Levels of a linear potential with an exponential centre, bounded by its classical partition function

In the continuum in three dimensions, H = −∇² + V(r) (ħ = 1, mass ½), with V(r) = r − 10e^(−3r). Bound the lowest level E for ℓ = 0, 1, 2, 3, 4, 8 and 9, from integrals of the Boltzmann factor e^(−tV). Errors, in brackets, are relative to the kinetic energy.

Bounds are rounded outwards (lower ones down, upper ones up). Errors come from the printed numbers, unless stated otherwise.

Dividing out r^ℓ makes each of these levels a ground state in D = 3 + 2ℓ dimensions. There the classical partition function is Z = cJ/t^(D/2), with J = ∫r^(D−1) e^(−tV) dr and c = 2^(1−D)/Γ(D/2). Golden–Thompson gives e^(−tE) ≤ Z for every t (Symanzik's bound). One can instead bound the kinetic energy by the density's entropy (log-Sobolev), and then use Gibbs' variational principle. That raises the bound to E ≥ (D ln(e/2) − ln Z)/t, which is exact for an oscillator. For comparison, Hardy's inequality gives E ≥ min[V + 0.25(D − 2)²/r²]. From above, ψ = e^(−tV/2) has the energy ⟨V⟩ + 0.25t²⟨V′²⟩, where V′ = 1 + 30e^(−3r). Integrals are enclosed in interval arithmetic, and errors are measured from the middle of a validated node count's interval.

For ℓ = 0, D = 3, c = 1/(2√π) and 1.756 < E < 1.757, with a kinetic energy near 1.32.
- Hardy's inequality gives the minimum of V + 0.25/r², at r ≈ 0.35, so E ≥ −1.11 (217%).
- Symanzik, at t = 0.97: J ≈ 5.216 and ln Z ≈ 0.432, so E ≥ −0.45 (167%).
- Log-Sobolev, at t = 0.94: J ≈ 4.980, so tE is at least about 0.921 − 0.433, and E ≥ 0.51 (94%). Numerically, Gibbs' step causes 88% of the unrounded error.
- The trial state, at t = 0.59: ⟨V⟩ ≈ 4.6116 and ⟨V′²⟩ ≈ 11.1245, so E ≤ 5.58 (290%).

The log-Sobolev bound in the other sectors:
ℓ | c | t | J | ln Z | lower
1 | 1/(12√π) | 1.5 | 4.906 | −2.480 | 2.67 (48%)
2 | 1/(120√π) | 2 | 6.6423 | −5.8924 | 4.02 (14%)
3 | 1/(1680√π) | 2.5 | 11.272 | −9.6999 | 4.984 (3.7%)
4 | 1/(30240√π) | 2.8 | 44.347 | −12.7601 | 5.762 (1.6%)
8 | 1/(17643225600√π) | 3.4 | 510900 | −22.6479 | 8.375 (0.83%)
9 | 1/(670442572800√π) | 3.5 | 9135500 | −24.9299 | 8.963 (0.75%)

The other two lower bounds, the trial state's upper bound, and the true level with its uncertified kinetic energy:
ℓ | Hardy | Symanzik | trial state | E between | ⟨T⟩
1 | 2.38 (71%) | 1.65 (130%) | 5.49 (179%) | 3.266 and 3.267 | 1.24
2 | 3.47 (52%) | 2.97 (87%) | 5.43 (83%) | 4.227 and 4.228 | 1.45
3 | 4.35 (41%) | 3.91 (67%) | 5.62 (34%) | 5.0457 and 5.0458 | 1.69
4 | 5.15 (33%) | 4.65 (59%) | 6.03 (12%) | 5.7929 and 5.7930 | 1.93
8 | 7.87 (19%) | 6.82 (56%) | 8.479 (2.9%) | 8.3981 and 8.3982 | 2.80
9 | 8.47 (17%) | 7.30 (56%) | 9.063 (2.6%) | 8.9855 and 8.9856 | 3.00

Hardy beats Symanzik for ℓ = 1, 2, 3, 4, 8 and 9, but never beats log-Sobolev here.